A sum of squares for five Pauli strings on three qubits

Each site has a spin ½ with Pauli matrices X, Y, Z, and a string is a product of these. Enclose the lowest eigenvalue E₀ of
  (a) H = 2Z₃ + 2Z₁Z₂ − X₁Z₃ − 3X₂Z₃ + Z₁X₂Y₃
  (b) H = 2Z₃ − Z₁Z₂ − X₁Z₃ − 2X₂Z₃ + Z₁X₂Y₃
  (c) H = −2Z₃ + Z₁Z₂ − 2X₁Z₃ − X₂Z₃ + Z₁X₂Y₃

Bounds are rounded outwards (lower ones down, upper ones up). Unless stated otherwise, percentages come from the rounded numbers as printed.

(a) Giving each term its own lowest eigenvalue, E₀ ≥ −9. The aim is to write the energy as a constant plus squares A†A, whose means cannot be negative. In A†A, two strings with real coefficients leave a cross term only if they commute, and a relative factor i reverses that. Take
  A₁ = 8X₁Z₃ − 3X₂Z₃ + Z₁X₂Y₃ + 5X₁
    A₁² = 99 − 48X₁X₂ − 16Y₁X₂X₃ + 80Z₃ − 30X₁X₂Z₃
  A₂ = 6 − 9X₂Z₃ + 2iZ₁X₃ + 4iZ₁Y₂Z₃ + 2X₁X₂
    A₂†A₂ = 141 − 108X₂Z₃ + 24X₁X₂ + 36Z₁X₂Y₃ + 72Z₁Z₂ − 36X₁Z₃ + 8Y₁X₂X₃
Let W = A₁² + 2A₂†A₂, and compare it with the energy term by term:
operator | coefficient in W | in 72H
Z₃ | 80 | 144
Z₁Z₂ | 2·72 = 144 | 144
X₁Z₃ | 2·(−36) = −72 | −72
X₂Z₃ | 2·(−108) = −216 | −216
Z₁X₂Y₃ | 2·36 = 72 | 72
X₁X₂ | −48 + 2·24 = 0 | 0
Y₁X₂X₃ | −16 + 2·8 = 0 | 0
X₁X₂Z₃ | −30 | 0
1 | 99 + 2·141 = 381 | 0
So 72H = W − 381 + 64Z₃ + 30X₁X₂Z₃. As ⟨W⟩ ≥ 0 and no string's mean exceeds 1 in size, E₀ ≥ (−381 − 64 − 30)/72 = −475/72 ≥ −6.5973.

For an upper bound, start from the state with X₁ = X₂ = Z₃ = −1. With c = cos θ and s = sin θ, U = exp(iθG/2) has U†PU = cP + i·sPG if P anticommutes with G. Apply U in turn for
  G = Y₁Z₂Z₃, c₁ = 15/17, s₁ = −8/17
  G = Z₁X₂X₃, c₂ = 40/41, s₂ = 9/41
Only products of the fixed strings have nonzero means in the starting state, so ⟨Z₃⟩ = −c₂ = −40/41, ⟨Z₁Z₂⟩ = s₁c₂ = −320/697, ⟨X₁Z₃⟩ = c₁ = 15/17, ⟨X₂Z₃⟩ = c₁c₂ = 600/697, ⟨Z₁X₂Y₃⟩ = −s₂ = −9/41. This gives ⟨H⟩ = 2·(−40/41) + 2·(−320/697) − 15/17 − 3·(600/697) − 9/41 = −4568/697 ≤ −6.5538.

Hence −6.5973 ≤ E₀ ≤ −6.5538, a gap of 0.66% of the trial energy's depth below the spectrum's mean (at 0). Numerically (uncertified) E₀ ≈ −6.5622, so the lower bound has 81% of the slack. Of the unrounded lower bound's slack in the ground state, in shares rounded to add up, the squares in turn hold 14%, 44%, and the leftover terms 42%.

(b) Term by term, E₀ ≥ −7. Take
  A₁ = 2Z₃ − 4X₁ + iY₁Z₂Z₃ − 2X₁X₂
    A₁†A₁ = 25 − 16X₁Z₃ − 8X₁X₂Z₃ + 8Z₁Z₂Z₃ + 16X₂
  A₂ = Z₁ − 2iX₃ + 2iX₂X₃ + iZ₁Y₂Y₃ + 4X₂Y₃
    A₂†A₂ = 26 + 8Z₁X₂Y₃ − 8X₂ − 16X₂Z₃ − 4Z₁Z₂Z₃ + 16Z₃ − 8Z₁Z₂
Let W = A₁†A₁ + 2A₂†A₂:
operator | in W | in 16H
Z₃ | 2·16 = 32 | 32
Z₁Z₂ | 2·(−8) = −16 | −16
X₁Z₃ | −16 | −16
X₂Z₃ | 2·(−16) = −32 | −32
Z₁X₂Y₃ | 2·8 = 16 | 16
X₁X₂Z₃ | −8 | 0
Z₁Z₂Z₃ | 8 + 2·(−4) = 0 | 0
X₂ | 16 + 2·(−8) = 0 | 0
1 | 25 + 2·26 = 77 | 0
So 16H = W − 77 + 8X₁X₂Z₃. Thus E₀ ≥ (−77 − 8)/16 = −85/16 = −5.3125.

For an upper bound, take the state (unnormalized, with Z = 1 on ↑):
  −i|↑↑↑⟩ + 7|↑↑↓⟩ + i|↑↓↑⟩ − 5|↑↓↓⟩ − i|↓↑↑⟩ − 5|↓↑↓⟩ + i|↓↓↑⟩ + 7|↓↓↓⟩ on sites 1, 2 and 3, with ⟨Z₃⟩ = −18/19, ⟨X₁Z₃⟩ = 18/19, ⟨Z₁Z₂⟩ = 6/19, ⟨X₂Z₃⟩ = 17/19, ⟨Z₁X₂Y₃⟩ = −6/19
This gives ⟨H⟩ = 2·(−18/19) − 6/19 − 18/19 − 2·(17/19) − 6/19 = −100/19 ≤ −5.2631.

Hence −5.3125 ≤ E₀ ≤ −5.2631, a gap of 0.94% of the trial energy's depth below the spectrum's mean (at 0). Numerically E₀ ≈ −5.2802, so the lower bound has 65% of the slack. The squares hold 20%, 80%, and the leftover terms 0%.

(c) Term by term, E₀ ≥ −7. Take
  A₁ = 3X₁ − 8iY₁X₂Y₃ + 2Z₁Y₃ − 6Y₁X₂X₃
    A₁†A₁ = 113 + 48Z₁X₂Y₃ − 32X₁X₂ − 96Z₃ + 24X₁X₂Z₃
  A₂ = 1 − 3X₂Z₃ + iZ₁Y₂Z₃ + 2X₁X₂
    A₂†A₂ = 15 − 6X₂Z₃ + 4X₁X₂ + 6Z₁Z₂ − 12X₁Z₃
Let W = A₁†A₁ + 8A₂†A₂:
operator | in W | in 48H
Z₃ | −96 | −96
Z₁Z₂ | 8·6 = 48 | 48
X₁Z₃ | 8·(−12) = −96 | −96
X₂Z₃ | 8·(−6) = −48 | −48
Z₁X₂Y₃ | 48 | 48
X₁X₂ | −32 + 8·4 = 0 | 0
X₁X₂Z₃ | 24 | 0
1 | 113 + 8·15 = 233 | 0
So 48H = W − 233 − 24X₁X₂Z₃. Thus E₀ ≥ (−233 − 24)/48 = −257/48 ≥ −5.3542.

For an upper bound, take the state:
  5|↑↑↑⟩ − i|↑↑↓⟩ + 7|↑↓↑⟩ − i|↑↓↓⟩ + 7|↓↑↑⟩ + i|↓↑↓⟩ + 5|↓↓↑⟩ + i|↓↓↓⟩ on sites 1, 2 and 3, with ⟨Z₃⟩ = ⟨X₁Z₃⟩ = 18/19, ⟨Z₁Z₂⟩ = ⟨Z₁X₂Y₃⟩ = −6/19, ⟨X₂Z₃⟩ = 17/19
This gives ⟨H⟩ = −2·(18/19) − 6/19 − 2·(18/19) − 17/19 − 6/19 = −101/19 ≤ −5.3157.

Hence −5.3542 ≤ E₀ ≤ −5.3157, a gap of 0.72% of the trial energy's depth below the spectrum's mean (at 0). Numerically E₀ ≈ −5.3166, so the lower bound has 98% of the slack. The squares hold 35%, 65%, and the leftover terms 0%.